Free energy of the spin-½ XXZ model on the CdSO₄ net at T = 4

The infinite CdSO₄ net has sites A and B in each cell (x,y,z). The bonds are A–A(0,1,0), A–B, A–B(0,0,−1), B–B(1,0,0) and their translates, where a bare letter means cell 0. Each site has Pauli matrices X, Y, Z, and H is the sum of −XᵢXⱼ − YᵢYⱼ − 2 ZᵢZⱼ over bonds. Bound f = −T ln tr e^(−H/T) per site.

Bounds are rounded outwards (lower ones down, upper ones up). Gaps and their scale Δ come from the printed numbers, and Δ is rounded up.

Cover the lattice with copies of a tile of N sites. The product of their Gibbs states gives Nf ≤ −T ln tr e^(−H_tile/T) + ⟨cut bonds⟩ (Gibbs–Bogoliubov). For a lower bound, put bonds related by H's symmetries in one class, and divide each coupling in the tile by the share of its class that the tiles keep. H is then the mean of that tiling's symmetric images, and as f is concave in H, Nf is at least the scaled tile's free energy.

The tile 1 = A, 2 = B has these levels, with Sᶻ = ΣZᵢ/2.
Sᶻ = 0: on ↑↓, ↓↑, [2, −2; −2, 2] gives 0, 4
Sᶻ = ±1: −2
The trace is 2e^(1/2) + 1 + e^(−1) ≈ 4.6653, and the cut bonds average zero, so f ≤ −3.0803. It lacks a class of bond, and so gives no lower bound.

The tile 1 = A(0,−1,0), 2 = B(0,−1,0), 3 = A, 4 = B, repeated by (1,0,0), (0,2,0) and (0,0,1), has these levels.
Sᶻ = 0: on ↑↑↓↓, ↑↓↑↓, ↑↓↓↑, ↓↑↑↓, ↓↑↓↑, ↓↓↑↑, [−2, 0, 0, −2, 0, 0; 0, 2, −2, −2, 0, 0; 0, −2, 6, 0, −2, −2; −2, −2, 0, 6, −2, 0; 0, 0, −2, −2, 2, 0; 0, 0, −2, 0, 0, −2] gives 3 − √33, 2 − 2√5, 0, 2, 2 + 2√5, 3 + √33
Sᶻ = ±1: on ↑↑↑↓, ↑↑↓↑, ↑↓↑↑, ↓↑↑↑, [−2, −2, 0, 0; −2, 2, 0, −2; 0, 0, −2, −2; 0, −2, −2, 2] gives −1 − √5, 1 − √13, −1 + √5, 1 + √13
Sᶻ = ±2: −6
The trace is 2e^(3/2) + 2e^(0.81) + e^(0.69) + 2e^(0.65) + e^(0.62) + … ≈ 25.15, so f ≤ −3.2248. Scaling 1–2, 3–4 by 2 and 1–3 by 4 makes the trace 2e^(4) + 2e^(2.41) + 2e^(2.16) + e^(1.46) + e^(0.83) + … ≈ 158.919, so f ≥ −5.0684.

These are the bounds from the most compact tiles found, with times that leave out that search.
N | bonds kept | f ≥ | f ≤ | time
2 | 1 of 4 | – | −3.0803 | 0.01 s
4 | 3 of 8 | −5.0684 | −3.2248 | 0.01 s
6 | 5 of 12 | −4.8939 | −3.2706 | 0.02 s
8 | 8 of 16 | −4.7023 | −3.3705 | 0.04 s
12 | 13 of 24 | −4.6312 | −3.4173 | 3 s

Now order the sites by z, then y, then x, then letter. Give each a shield, a few earlier sites, and let h be its bonds to earlier sites. By strong subadditivity, f is at least the mean over sites of ⟨h⟩ − T[S(site and shield) − S(shield)]. Each term alone is at least −T ln λmax(R), where R is e^(−h/T) traced over the site.
A has the earlier neighbours A(0,−1,0), B(0,0,−1), and R has eigenvalues 2.000, 2.382, 3.224 (×2). Its shield then grows by B(−1,0,0), B(0,1,−1), B(0,2,−1).
B has the earlier neighbours A, B(−1,0,0), and R has eigenvalues 2.000, 2.382, 3.224 (×2). Its shield then grows by B(0,−1,0), A(1,−1,0), B(1,0,−1).
So −2 ln(3.224 × 3.224) gives f ≥ −4.69. The Markov entropy decomposition instead minimizes that mean over density matrices that agree wherever their images under H's symmetries overlap, with shields grown to k sites. Its gap to the best tiling's f ≤ −3.4173 is given relative to Δ = 1.51, the most that the best lower bound lets f lie below −T ln 2.
k | unknown averages | f ≥ | gap/Δ | time
2 | 6 | −4.5775 | 77% | 0.1 s
3 | 36 | −4.3975 | 65% | 0.2 s
4 | 130 | −4.3177 | 60% | 0.7 s
5 | 529 | −4.2810 | 57% | 3 s

These are some uncertified averages in the density matrices that attain those bounds, with a dash where none of them holds the sites.
average | k = 2 | k = 3 | k = 5
⟨XX⟩ on A, A(0,1,0) | 0.054 | 0.065 | 0.051
⟨ZZ⟩ on A, A(0,1,0) | 0.713 | 0.712 | 0.728
⟨XX⟩ on A, B | 0.054 | 0.062 | 0.054
⟨ZZ⟩ on A, B | 0.713 | 0.713 | 0.722
⟨ZZ⟩ on A, B(−1,0,0) | 0.951 | 0.764 | 0.727
⟨ZZ⟩ on A(0,−1,0), B(−1,0,0) | – | 0.873 | 0.717
⟨ZZ⟩ on B(0,0,−1), B(−1,0,0) | – | 0.876 | 0.716
⟨ZZ⟩ on B, B(0,−1,0) | – | 0.608 | 0.715
⟨ZZ⟩ on B(−1,0,0), B(0,−1,0) | – | 0.711 | 0.917

With translations as the only lattice symmetry, k = 4 gives −4.3290. For comparison, the high-temperature series −T ln 2 − 6T⁻¹ + 4T⁻² + 21T⁻³ is no bound. It is set beside the bounds on f here.
T | k = 4 ≥ | tiles ≤ | series
16 | −11.461 | −11.283 | −11.445
8 | −6.295 | −5.909 | −6.192
4 | −4.318 | −3.417 | −3.694
2 | −4.009 | −2.449 | −0.761
1 | −4.001 | −2.234 | 18.307